Temple's bound for an excited level of H₈⁷⁺ as an uneven chain

Nuclei 1–8, each of charge 1, are fixed on the z axis at 0, 0.5, 1.25, 1.75, 2.5, 3, 3.75 and 4.25. An electron in ℝ³, at distances r₁, …, r₈ from them, has H = −½Δ − 1/r₁ − … − 1/r₈ in atomic units. We enclose the lowest level E of symmetry σu from a trial function's mean ⟨H⟩ and variance σ².

Bounds are rounded outwards (lower ones down, upper ones up), and gaps come from the printed numbers. Each basis's ⟨H⟩ and Eckart's numerator are rounded up, and ρ and Eckart's denominator down.

The point group D∞h makes the sites within {1,8}, {2,7}, {3,6} and {4,5} equivalent. The distances, which the sums use unrounded, are
site | to 1 | to 2 | to 3 | to 4 | to 5 | to 6 | to 7 | to 8 | others' charge/distance, summed
1 | 0 | 0.5 | 1.25 | 1.75 | 2.5 | 3 | 3.75 | 4.25 | 4.61
2 | 0.5 | 0 | 0.75 | 1.25 | 2 | 2.5 | 3.25 | 3.75 | 5.61
3 | 1.25 | 0.75 | 0 | 0.5 | 1.25 | 1.75 | 2.5 | 3 | 6.24
4 | 1.75 | 1.25 | 0.5 | 0 | 0.75 | 1.25 | 2 | 2.5 | 6.40

All trial functions below have E's symmetry. If ρ is at most the next level of that symmetry, then ⟨(H−E)(H−ρ)⟩ ≥ 0, so E ≥ ⟨H⟩ − σ²/(ρ − ⟨H⟩) once ⟨H⟩ < ρ. Birman–Schwinger with N Sturmian shells on each of the 8 sites and a bounded tail certifies these floors under the first three such levels:
N | lowest | second | third | time
2 | −7.33 | −6.43 | −4.99 | 20 ms
4 | −5.76 | −4.30 | −2.70 | 20 ms
6 | −5.45 | −3.80 | −2.41 | 30 ms
8 | −5.39 | −3.65 | −2.33 | 40 ms
12 | −5.37 | −3.59 | −2.29 | 0.1 s
20 | −5.361 | −3.576 | −2.281 | 0.7 s
So take ρ = −3.58.

As a first trial function u, add up
2e^(−4rᵢ²) for i = 1, and its negative for i = 8;
−e^(−0.5rᵢ²) + 8e^(−4rᵢ²) for i = 2, and its negative for i = 7;
8e^(−0.5rᵢ²) + 10e^(−4rᵢ²) for i = 3, and its negative for i = 6;
−2e^(−0.5rᵢ²) + 4e^(−4rᵢ²) for i = 4, and its negative for i = 5.
With T = −½Δ and V = T − H, normalized u has ⟨T⟩ = 2.27, ⟨V⟩ = 7.51, ‖Tu‖² = 12.63, 2⟨Tu,Vu⟩ = 46.35 and ⟨V²⟩ = 63.92. So ⟨H⟩ is in [−5.24, −5.23] and σ² = ‖Hu‖² − ⟨H⟩² ≈ 12.63 − 46.35 + 63.92 − 27.41, from unrounded integrals, is at most 2.80, which gives E ≥ −5.24 − 2.80/1.65 ≥ −6.94.

Now give each site Gaussians with exponents 0.04×2.5ʲ, j = 0–32 for s, 0–16 for p, 0–7 for d and 2–5 for f, and keep their combinations of that symmetry; the interval integrals take 42 s. Temple uses the Ritz vector, and Lehmann's bound is Temple's maximized over the basis, which grows in j or in angular momentum, whichever gives the smaller σ². The split is the percentage of σ² within 0.06 of a site, from 0.06 to 0.6, and beyond 0.6 (uncertified).
basis | size | ⟨H⟩ | σ² ≤ | split | Temple | Lehmann | its gap/(−E)
s, j≤4 | 20 | −5.267 | 2.43 | 38/53/9 | −6.71 | −6.51 | 23%
s, j≤7 | 32 | −5.356 | 0.908 | 86/14/<1 | −5.87 | −5.82 | 8.7%
s, j≤11 | 48 | −5.3582 | 0.182 | 87/13/<1 | −5.461 | −5.453 | 1.8%
s, j≤16 | 68 | −5.3583 | 0.0404 | 41/58/1 | −5.382 | −5.379 | 0.39%
sp, j≤16 | 136 | −5.35879 | 0.0177 | 90/9/1 | −5.3688 | −5.3684 | 0.18%
sp, j≤21 | 156 | −5.35879 | 0.00366 | 53/40/7 | −5.3609 | −5.3605 | 0.032%
spd, j≤21 | 188 | −5.358832 | 0.00166 | 98/1/1 | −5.35977 | −5.35975 | 0.017%
spd, j≤26 | 208 | −5.358832 | 0.000201 | 84/10/6 | −5.35895 | −5.35894 | 0.0020%
spd, j≤32 | 232 | −5.3588328 | 4.72×10⁻⁵ | 33/42/25 | −5.358860 | −5.358853 | 0.00038%
spdf, j≤32 | 248 | −5.3588328 | 4.55×10⁻⁵ | 33/43/24 | −5.358859 | −5.358853 | 0.00038%
In the last row Temple's bound is 4.55×10⁻⁵/1.78 ≈ 2.6×10⁻⁵ under ⟨H⟩, and beats the Sturmian floor −5.361.

Raising the top exponent from 9.1×10⁶ to 8.9×10⁸ divides σ² by 8.3 and lifts Temple's bound by 0.00082, while the unrounded ⟨H⟩ moves by less than 10⁻⁹. A missing cusp costs variance in proportion to (charge × ψ)² at the site. The best ψ has |ψ| = 0.37 at {1,8}, |ψ| = 0.64 at {2,7}, |ψ| = 0.78 at {3,6} and |ψ| = 0.46 at {4,5}, which, counting every site, predicts shares of 10%, 30%, 45% and 15%; within 0.06 of the sites, the row spd, j≤21 has 10%, 30%, 45% and 15%.

Leaving out some of the 248 functions moves the two unrounded bounds as follows:
left out | ⟨H⟩ rises by | Lehmann falls by
j>11 | 6.1×10⁻⁶ | 0.084
exponents up to 0.1 | 2.7×10⁻⁷ | 2.0×10⁻⁶
p | 5.3×10⁻⁵ | 0.0025
d | 7.6×10⁻⁶ | 0.00029
f | 2.8×10⁻⁸ | 1.7×10⁻⁷
those on {1,8} | 0.0013 | 0.0025
those on {2,7} | 0.0046 | 0.018
those on {3,6} | 0.0061 | 0.016
those on {4,5} | 0.0020 | 0.0046

The second level's floor from N = 2, −6.43, is under E itself and can't serve as ρ. With ρ = −4.3 from N = 4, Temple's last gap would be 4.3×10⁻⁵ in place of 2.6×10⁻⁵. Lehmann's method with two levels under ρ = −2.29 gives E ≥ −5.358845. Its floor for the second level of this symmetry, with the second Ritz value, puts that level in [−3.572569, −3.572537], which is [1.786263, 1.786308] above E. By Eckart's inequality, at most (⟨H⟩ − E)/(ρ − E) ≤ 1.3×10⁻⁵/1.77 ≤ 7.4×10⁻⁶ of the last Ritz vector's squared norm lies outside the true state. Altogether −5.358845 ≤ E ≤ −5.3588328.